Cutting planes from counting electrons and coupling spins: 5 electrons in 6 orbitals of Li₄⁻ as a flat ring with equal angles and spacing 3.80 Å

Li₄⁻, as a flat ring with equal angles and spacing 3.80 Å. It lies in the xy plane. We keep 5 electrons in 6 delocalized ROHF/cc-pVDZ orbitals of the doublet, named by their main parts, and freeze the other 8. Filled in the mean field: 1 = σ(Li2–Li1–Li4) + σ(Li2–Li3–Li4), 2 = σ(Li2–Li1–Li4) − σ(Li2–Li3–Li4). Half filled: 3 = py(Li1) + s(Li2) + py(Li3) − s(Li4). Empty: 4 = pz(Li2) + pz(Li1), 5 = pz(Li2) − pz(Li1), 6 = s(Li1) − s(Li2) + s(Li3) − s(Li4).

H = Σ h_pq E_pq + ½ Σ (pq|rs)(E_pq E_rs − δ_qr E_ps), where E_pq = a_p†a_q + b_p†b_q, and a and b annihilate up and down electrons. Our bounds are for this finite model, defined by these rounded integrals, with h_pq = h_qp, (pq|rs) = (qp|rs) = (rs|pq) and all others zero. All energies are in millihartree.
h11 = −622, h22 = −534, h33 = −529, h44 = −481, h55 = −442, h66 = −482, h16 = −1, h45 = 4
(11|11) = 162, (11|22) = 142, (11|33) = 141, (11|44) = 142, (11|55) = 142, (11|66) = 162, (22|22) = 140, (22|33) = 121, (22|44) = 127, (22|55) = 134, (22|66) = 144, (33|33) = 146, (33|44) = 133, (33|55) = 128, (33|66) = 146, (44|44) = 172, (44|55) = 167, (44|66) = 146, (55|55) = 177, (55|66) = 148, (66|66) = 169
(12|12) = 37, (13|13) = 34, (14|14) = 16, (15|15) = 10, (16|16) = 20, (23|23) = 9, (24|24) = 9, (25|25) = 12, (26|26) = 23, (34|34) = 13, (35|35) = 9, (36|36) = 29, (45|45) = 51, (46|46) = 11, (56|56) = 17
(11|16) = 1, (11|45) = −1, (22|16) = 12, (22|45) = −11, (33|16) = −15, (33|45) = 15, (44|12) = 18, (44|13) = 27, (44|16) = −3, (44|23) = 1, (44|26) = 13, (44|36) = −24, (44|45) = 12, (55|12) = 27, (55|13) = 17, (55|16) = 4, (55|23) = −1, (55|26) = 23, (55|36) = −17, (55|45) = −11, (66|45) = 1
(12|26) = 24, (12|45) = −22, (13|36) = −28, (13|45) = 21, (14|15) = −1, (14|24) = 8, (14|25) = −10, (14|34) = 11, (14|35) = 9, (14|46) = −3, (14|56) = −15, (15|24) = −7, (15|25) = 8, (15|34) = 6, (15|35) = 4, (15|46) = −10, (15|56) = 3, (16|45) = −17, (24|25) = −9, (24|34) = 3, (24|35) = 1, (24|46) = 4, (24|56) = −9, (25|34) = −3, (25|35) = −3, (25|46) = −6, (25|56) = 12, (26|45) = −17, (34|35) = 10, (34|46) = −9, (34|56) = −10, (35|46) = −7, (35|56) = −9, (36|45) = −20, (46|56) = 1

How far can a lower bound on the energy E of the lowest doublet be raised by linear inequalities that can be derived by hand, with no new matrix conditions? The variational 2-RDM (two-electron reduced density matrix) lower bound, or bootstrap, is a semidefinite program. Its unknowns are the one- and two-body moments (expectation values), and it minimizes ⟨H⟩ under conditions that the true state meets. The moments that it finds, the minimizer, need not be those of any state. They can be taken real, and averaged over spin rotations and the changes of orbitals' signs that leave H unchanged. For an open shell, averaging over rotations makes the program smaller but the bound weaker. We start with the sum rules ⟨N⟩ = 5, ⟨E_pq N⟩ = 5⟨E_pq⟩ and ⟨S²⟩ = ¾, and with ⟨O†O⟩ ≥ 0 for every O that removes two electrons (the P condition), adds two (Q) or moves one (G). At each step we try several further conditions, and keep the cheapest that gains at least half as much as the best.

For orbital 1, say, n1 = E11, m1 = 2 − n1, q1 = n1 − 1, S1 is its spin, and z1, s1 and d1 project on zero, single and double occupation. A configuration lists the number of electrons in each orbital. The upper bound comes from a truncated configuration-interaction (CI) trial state, here CI in the configurations 221000, 121001, 111110, 201110, 111200, 201002, 021200, 021002, 201200, 120200, 111020 and 201020, at −1578.355. Its main configurations, with their weights rounded down, are 221000 94.0%, 121001 2.4%, 111110 0.54%, 201110 0.51%, 201002 0.41%, 021200 0.40%. We build several such states with the help of full CI, which is affordable here, and pick one with a small error. Full CI also guides the search, by showing how much is left to gain. Numbers are computed in floating point unless they are called proved. Proved bounds are rounded outwards. Unproved energies and gains can be off by 1 in their last digit, as we round them so that they add up. Working uses the printed numbers, an expectation value given without working uses the unrounded moments, and a 0 may be a small number rounded.

Step 1. P, Q and G give −1585.784, which leaves a gap of 7.429. We show a few of the moments, rounded, in units of 10⁻⁴. We mostly pick ones that differ a lot from the trial state's, or that a test below depends on.
moment | meaning | trial state | minimizer
d6 | orbital 6 doubly occupied | 79 | 263
m2 | holes in orbital 2 | 383 | 1401
s3 | orbital 3 singly occupied | 9978 | 9427
z1 | orbital 1 empty | 79 | 286
S3·S6 | spin correlation of orbital 3 and orbital 6 | −127 | −221
E61 | an electron from orbital 1 to orbital 6 | 32 | −124
E62² | a pair from orbital 2 to orbital 6 | −1249 | −2513
Against the trial state, the minimizer changes the terms of H that move no electrons by +11.45. Among the others, it saves most on moving an electron from orbital 1 to orbital 6 (−4.74), then a pair from orbital 2 to orbital 6 (−2.91).

To find the numbered tests, we scan thousands of simple inequalities at the minimizer, and pick a few that it breaks, favouring short ones with a large estimated gain.

(1) The spin of orbital 3 can couple to orbital 6 only while that holds one electron, and S3·S6 is −¾ in a singlet and ¼ in a triplet. So S3·S6 ≥ −¾ s6.
⟨¾ s6 + S3·S6⟩ = ¾(43) + (−221) ≈ −189, which is impossible. The trial state gives 59. Mixing in 189/248 ≈ 76% of the trial state would repair it, so alone it can close at most that much of the gap.

(2) The spin of orbital 6 can't pair fully with orbitals 2 and 3 at once. They have spin j ≤ 1, and its product with a spin ½ is at least −(j + 1)/2. So S6·(S2 + S3) ≥ −s6.
⟨s6 + S2·S6 + S3·S6⟩ = 43 + (−85) + (−221) = −263, which is impossible. The trial state gives 121. So alone it can close at most 263/384 ≈ 68% of the gap.

(3) Let T = S1 + S3 + S6, the spin of orbitals 1, 3 and 6, and X = s3 − s1 − s6. If just 3 is singly occupied, X = 1 and a spin is left over, so T² ≥ ¾. Otherwise X ≤ 0. So T² ≥ ¾X.
⟨T² − ¾X⟩ = ⟨(3/2) s1 + (3/2) s6 + 2 S1·S3 + 2 S1·S6 + 2 S3·S6⟩ = (3/2)(112) + (3/2)(43) + 2(−261) + 2(24) + 2(−221) = −683.5, which is impossible. The trial state gives 586. So alone it can close at most 683.5/1269.5 ≈ 54% of the gap.

A triangle inequality says that the probabilities of an occupation pattern on three spin orbitals and of its opposite have a nonnegative sum.
A condition's cost is its number of Lagrange multipliers: one for an equation or inequality, and r(r + 1)/2 for each spin block with r rows, which makes 2034 for P, Q and G. Its gain is the rise in the bound when we add it and solve again.
condition | cost | gain
(1) alone | 1 | 0.660
(2) alone | 1 | 0.443
(3) alone | 1 | 0.307
(1), (2) and (3) | 3 | 0.783
(1) for every choice of orbitals | 30 | 0.807
(2) for every choice of orbitals | 60 | 0.646
(3) for every choice of orbitals | 60 | 0.308
all triangle inequalities | 440 | 0.841
We keep (1) alone, and the gap falls to 6.769.

Step 2.
moment | meaning | trial state | minimizer
m2 | holes in orbital 2 | 383 | 1447
q3 | excess electrons in orbital 3 | −22 | 432
s3 | orbital 3 singly occupied | 9978 | 9310
z1 | orbital 1 empty | 79 | 279
E61 | an electron from orbital 1 to orbital 6 | 32 | −610

(4) An orbital that is empty or doubly occupied acts as a spin ½ (Anderson's pseudospin), which adding a pair flips. W = ¼[(n1 − 1)(n3 − 1) − (E13² + E31²)] is a product of the pseudospins of orbitals 1 and 3. It is ¼ or −¾ if neither is singly occupied, and otherwise 0. So W ≤ ¼(1 − s3).
⟨¼(1 − s3) − W⟩ = ⟨¼ − ¼ q3 − ¼ s3 + ¼ m1q3 + ½ E31²⟩ = 2500 − ¼(432) − ¼(9310) + ¼(−24) + ½(−213) = −48, which is impossible. The trial state gives 5.6.

(5) W = 2 S1·S3 + S1·S2 vanishes unless orbital 1 has an unpaired electron. If only orbital 3 has one too, W ≥ −3/2, and if only 2 has, W ≥ −¾. If both have, W is ¾ in the quartet and −¾ ± ½√3 in the doublets. So, rounding down, W ≥ −(13/8) s1.
⟨(13/8) s1 + 2 S1·S3 + S1·S2⟩ = (13/8)(134) + 2(−306) + (−88) ≈ −482, which is impossible. The trial state gives 315. So alone it can close at most 482/797 ≈ 60% of the gap.

(6) An odd number of electrons in orbitals 3 and 5 leaves a net spin. With Y = q3 + n5 and T = 2 S1 + S3 + S5, Y + 2Tz is odd, so its square is at least 1, and averaging over rotations gives 3Y² + 4T² ≥ 3.
⟨Y²⟩ = ⟨1 + n5 − s3 + 2 d5 + 2 q3n5⟩ = 10000 + 354 − 9310 + 2(78) + 2(−252) = 696
⟨T²⟩ = ⟨3 s1 + ¾ s3 + ¾ s5 + 4 S1·S3 + 4 S1·S5 + 2 S3·S5⟩ = 3(134) + ¾(9310) + ¾(197) + 4(−306) + 4(30) + 2(−1) ≈ 6426
⟨3Y² + 4T² − 3⟩ = 3(696) + 4(6426) − 30000 = −2208, which is impossible. The trial state gives 3810. So alone it can close at most 2208/6018 ≈ 37% of the gap.

condition | cost | gain
(4) alone | 1 | 0.082
(5) alone | 1 | 0.176
(6) alone | 1 | 0.072
(4) for every choice of orbitals | 30 | 0.082
(6) for every choice of orbitals | 60 | 0.072
(2) for every choice of orbitals | 60 | 0.170
(5) for every choice of orbitals | 120 | 0.232
all triangle inequalities | 440 | 0.181
We keep (5) alone, and the gap falls to 6.593.

Step 3.
moment | meaning | trial state | minimizer
m2 | holes in orbital 2 | 383 | 1390
q3 | excess electrons in orbital 3 | −22 | 427
s3 | orbital 3 singly occupied | 9978 | 9438
S2·S3 | spin correlation of orbital 2 and orbital 3 | −12 | 274
E61 | an electron from orbital 1 to orbital 6 | 32 | −571

(7) X = q3 + n5, the electrons in orbitals 3 and 5 less 1, takes integer values, so X² ≥ X.
⟨X⟩ = ⟨q3 + n5⟩ = 427 + 364 = 791
⟨X²⟩ = ⟨1 + n5 − s3 + 2 d5 + 2 q3n5⟩ = 10000 + 364 − 9438 + 2(76) + 2(−216) = 646
⟨½X(X − 1)⟩ = ½(646) − ½(791) = −72.5, which is impossible. The trial state gives 51. So alone it can close at most 72.5/123.5 ≈ 59% of the gap.

(8) The spin of orbital 3 can couple to orbital 2 only while that holds one electron. So S2·S3 ≤ ¼ s2.
⟨¼ s2 − S2·S3⟩ = ¼(883) − 274 ≈ −53, which is impossible. The trial state gives 39. So alone it can close at most 53/92 ≈ 58% of the gap.

(9) An odd number of electrons in orbitals 4 and 5 leaves a net spin. With Y = 2 q3 + n4 + n5 − 1 and T = S4 + S5, Y + 2Tz is odd, so 3Y² + 4T² ≥ 3.
⟨Y²⟩ = ⟨5 − 4 q3 − n4 − n5 − 4 s3 + 2 d4 + 2 d5 + 4 q3n4 + 4 q3n5 + 2 n4n5⟩ = 50000 − 4(427) − 742 − 364 − 4(9438) + 2(261) + 2(76) + 4(−265) + 4(−216) + 2(251) = 8686
⟨T²⟩ = ⟨¾ s4 + ¾ s5 + 2 S4·S5⟩ = ¾(220) + ¾(211) + 2(−142) ≈ 39
⟨3Y² + 4T² − 3⟩ = 3(8686) + 4(39) − 30000 = −3786, which is impossible. The trial state gives 11.8.

condition | cost | gain
(7) alone | 1 | 0.020
(8) alone | 1 | 0.018
(9) alone | 1 | 0.127
(7), (8) and (9) | 3 | 0.132
(7) for every choice of orbitals | 15 | 0.020
(8) for every choice of orbitals | 30 | 0.018
(9) for every choice of orbitals | 60 | 0.127
(2) for every choice of orbitals | 60 | 0.032
all triangle inequalities | 440 | 0.032
We keep (9) alone, and the gap falls to 6.466.

Step 4.
moment | meaning | trial state | minimizer
d6 | orbital 6 doubly occupied | 79 | 223
m2 | holes in orbital 2 | 383 | 1223
m1m2 | holes in orbital 1 times holes in orbital 2 | 107 | 878
S2·S3 | spin correlation of orbital 2 and orbital 3 | −12 | 213
E61 | an electron from orbital 1 to orbital 6 | 32 | −543
Against the trial state, the minimizer changes the terms of H that move no electrons by +10.54. Among the others, it saves most on moving an electron from orbital 1 to orbital 6 (−3.81), then a pair from orbital 2 to orbital 6 (−2.54), then two electrons from orbitals 1 and 3 to orbitals 4 and 5 (−1.22).

(10) While orbital 2 holds one electron, the other orbitals have spin 0 or 1, to make ½ in all. Then S2·S = ½(S² + S2² − (S − S2)²) is ¾ or −¼. So S2·S ≤ ¾ s2.
⟨S2·S⟩ = ⟨¾ s2 + S1·S2 + S2·S3 + S2·S4 + S2·S5 + S2·S6⟩ = ¾(726) + (−44) + 213 + 59 + (−72) + (−62) = 638.5
⟨¾ s2 − S2·S⟩ = ¾(726) − 638.5 = −94, which is impossible. The trial state gives 91. So alone it can close at most 94/185 ≈ 51% of the gap.

(11) W = 5 S3·S6 − 3 S1·S6 vanishes unless orbital 6 has an unpaired electron. If only orbital 3 has one too, W ≥ −15/4, and if only 1 has, W ≥ −¾. If both have, W is ½ in the quartet and −4 or 3 in the doublets. So W ≥ −4 s6.
⟨4 s6 + 5 S3·S6 − 3 S1·S6⟩ = 4(143) + 5(−107) − 3(43) = −92, which is impossible. The trial state gives 169. So alone it can close at most 92/261 ≈ 35% of the gap.

(12) W = ¼[(n1 − 1)(n2 − 1) + (E12² + E21²)] is a product of the pseudospins of orbitals 1 and 2. It is ¼ or −¾ if neither is singly occupied, and otherwise 0. So W ≤ ¼(1 − s2).
⟨¼(1 − s2) − W⟩ = ⟨¼ m1 + ½ z2 − ¼ m1m2 − ½ E21²⟩ = ¼(735) + ½(248) − ¼(878) − ½(251) ≈ −37, which is impossible. The trial state gives 102. So alone it can close at most 37/139 ≈ 27% of the gap.

condition | cost | gain
(10) alone | 1 | 0.046
(11) alone | 1 | 0.030
(12) alone | 1 | 0.012
(10), (11) and (12) | 3 | 0.098
(10) for every choice of orbitals | 6 | 0.046
(12) for every choice of orbitals | 30 | 0.012
(2) for every choice of orbitals | 60 | 0.011
(11) for every choice of orbitals | 120 | 0.032
all triangle inequalities | 440 | 0.000
We keep (10), (11) and (12), and the gap falls to 6.368.

In one more step we solve with 6 conditions, but the one that we would keep narrows the gap by under 1%. We stop without it.

Erdahl's T1 condition is ⟨O†O + OO†⟩ ≥ 0 for any sum O of products of three annihilators. The three-body terms cancel. T2 is like T1, but for products of a creator followed by two annihilators. T2′ extends T2 by letting each of its two squares add its own single annihilators, on any of the same orbitals, to O.
These four additions cost 6, and close 14% of the gap. Leaving out each addition in turn would lose 0.007, 0.213, 0.170 and 0.098. For comparison, P, Q and G would leave 4.108 with all of T1 at a cost of 2695, or 1.740 with all of T2′ at a cost of 30201. On top of all of T2′, our inequalities would add next to nothing.

For the member of the multiplet with Sz = S, which S₊ annihilates, instead of the average over rotations, P, Q and G alone would cost 5772 and leave an energy gap of 4.139.

For the conditions that we kept, the Lagrange multipliers write H as a constant plus terms with nonnegative expectation values (a sum-of-squares certificate, too long to print). Rounding them and the trial state, checking in exact arithmetic and rounding the result outwards proves −1584.724 ≤ E ≤ −1578.354.
Evaluating the certificate in the trial state shows where the remaining gap is, rounded so as to add up: 2.008 in P, 0.688 in Q, 3.020 in G, 0.106 in (1), 0.253 in (5), 0.001 in (9) and 0.292 in (10), (11) and (12). Full CI gives −1579.765, so 1.410 of the gap is the trial state's own error.